Is there a gap in a four-state chain with the moves 01 ↔ 20, 13 ↔ 31 and 23 ↔ 32?

Each site of an infinite chain has the states |0⟩, |1⟩, |2⟩, |3⟩, and H = Σhᵢ, where hᵢ acts on 2 consecutive sites as 3P₁ + 3P₂ + P₃ + P₄, with orthogonal projectors on
P₁: 3|01⟩ − |20⟩
P₂: 3|13⟩ − |31⟩
P₃: 3|23⟩ − |32⟩
P₄: the span of |03⟩, |33⟩
Bound Δ, the infimum of the positive spectrum over all finite defects and domain walls between zero-energy states.

All bounds are rounded outwards (lower ones down, upper ones up). The percentage after “at least” comes from the printed bounds, and is rounded down.

The moves conserve the counts N(1) + N(2) and N(3). Up to period 3, the repeating patterns on which no term acts are 0, 1, 2, 12, 021, 112 and 122.

Upper bounds. H maps a finite defect in such patterns only to other shapes and positions of it, and any positive level among these is at least Δ (z is the Bloch phase per step, tried at ±1). A search of hundreds of defects for low levels gave these examples:
- …111 3 111… only hops, in steps of 1. On it 10H = 30 − 9z − 9z⁻¹. At z = 1 this is 6/5.
- …000 3 000… cannot move. On it H = 1.
- …222 3 222… only hops, in steps of 1. On it 10H = 10 − 3z − 3z⁻¹. At z = 1 this is 2/5.

On 3 sites, h₁+h₂ splits the strings on which it acts into connected classes. Those with the lowest nonzero levels are:
003 (and 4 more with this spectrum): 1
011 201 220 (and 1 more with this spectrum): [[27,−9,0], [−9,30,−9], [0,−9,3]]/10, eigenvalues 0, 21/10, 39/10
013 031 203: [[54,−9,−9], [−9,13,0], [−9,0,13]]/10, characteristic polynomial (10x − 13)(10x² − 67x + 54), eigenvalues (67 − √2329)/20, 13/10, (67 + √2329)/20
023 032: [[9,−3], [−3,11]]/10, characteristic polynomial 10x² − 20x + 9, eigenvalues (10 − √10)/10, (10 + √10)/10
033 (and 1 more with this spectrum): 2
123 132 312 (and 1 more with this spectrum): [[9,−3,0], [−3,28,−9], [0,−9,3]]/10, characteristic polynomial x(100x² − 400x + 273), eigenvalues 0, (20 − √127)/10, (20 + √127)/10
133 313 331: [[37,−9,0], [−9,30,−9], [0,−9,13]]/10, characteristic polynomial 100x³ − 800x² + 1819x − 1038, eigenvalues 0.863, 2.73, 4.41
223 232 322: [[9,−3,0], [−3,10,−3], [0,−3,1]]/10, eigenvalues 0, 7/10, 13/10
230 301 320: [[9,0,−3], [0,27,−9], [−3,−9,4]]/10, characteristic polynomial x(100x² − 400x + 297), eigenvalues 0, (20 − √103)/10, (20 + √103)/10
233 323 332: [[19,−3,0], [−3,10,−3], [0,−3,11]]/10, eigenvalues 7/10, 13/10, 2

Lower bounds. Let εₘ be the least nonzero level of m consecutive terms with open ends. Terms more than 1 apart commute, so their products are ≥ 0, and ‖h‖ ≤ 3. Squaring the block and adding its translates, as Knabe did, then gives Δ ≥ (mεₘ − 3)/(m − 1), which no length below makes positive. Gosset and Mozgunov's weights j(m + 1 − j) on the terms give (35/32)(ε₅ − 3/7) at m = 5. A semidefinite program also finds a γ for which H² − γH splits into positive m-term pieces and positive distant products, so Δ ≥ γ.
m | largest matrix | εₘ ≥ | in the class of | Gosset–Mozgunov | unknowns in the program | γ | seconds
2 | 3 | 0.6837 | 023 | none | 5 | 0.399999 | 0.1
3 | 6 | 0.5641 | 0223 | none | – | not run | 0.07
4 | 10 | 0.5070 | 02223 | none | – | not run | 0.2
5 | 20 | 0.4754 | 022223 | 0.0512 | – | not run | 0.6

A short certificate, checked exactly, is M = {h₁,h₂} + ΣᵢΣ_P aᵢ(P) g(P) Pᵢ ≥ 0, where h = Σg(P) P:
projector | g | a₁, a₂ | g − Σa
P₁, P₂ | 3 | 3/2, 11/10 | 2/5
P₃ | 1 | 3/10, 3/10 | 2/5
P₄ | 1 | 1/2, 1/10 | 2/5
The anticommutators have total weight 1 at distance 1, as in H², and farther terms commute and have products ≥ 0. So the translates of M add up to at most H² − (2/5)H, and Δ ≥ 2/5. On the tightest classes of connected states on which a term acts, M is
003 (and 2 more with this spectrum): 1/10
011 201 220 (and 1 more with this spectrum): [[405,−378,81], [−378,504,−126], [81,−126,33]]/100, characteristic polynomial x(2500x² − 23550x + 17199), eigenvalues 0, 0.798, 8.62
013 031 203: [[2160,−432,−468], [−432,143,81], [−468,81,115]]/100, eigenvalues 0.0952, 0.590, 23.5
023 032: [[27,−39], [−39,73]]/100, characteristic polynomial 200x² − 200x + 9, eigenvalues (10 − √82)/20, (10 + √82)/20
030 (and 1 more with this spectrum): 1/2
033 (and 1 more with this spectrum): 13/5
123 132 312: [[27,−90,27], [−90,462,−144], [27,−144,45]]/100, characteristic polynomial x(5000x² − 26700x + 2457), eigenvalues 0, 0.0937, 5.25
133 313 331: [[955,−468,81], [−468,504,−216], [81,−216,143]]/100, eigenvalues 0.153, 3.08, 12.8
213 231 321: [[297,−180,27], [−180,114,−18], [27,−18,3]]/100, characteristic polynomial x(5000x² − 20700x + 819), eigenvalues 0, 0.0400, 4.10
223 232 322: [[27,−36,9], [−36,48,−12], [9,−12,3]]/100, eigenvalues 0 (×2), 39/50
230 301 320: [[27,27,−18], [27,297,−108], [−18,−108,42]]/100, characteristic polynomial x(1000x² − 3660x + 891), eigenvalues 0, 0.262, 3.40
233 323 332: [[217,−66,9], [−66,48,−42], [9,−42,73]]/100, characteristic polynomial 1250x³ − 4225x² + 2945x − 132, eigenvalues 0.0481, 0.905, 2.43

The certificate meets the last defect's level, so Δ = 2/5 exactly. The level ε₅ exceeds Δ by at least 18%.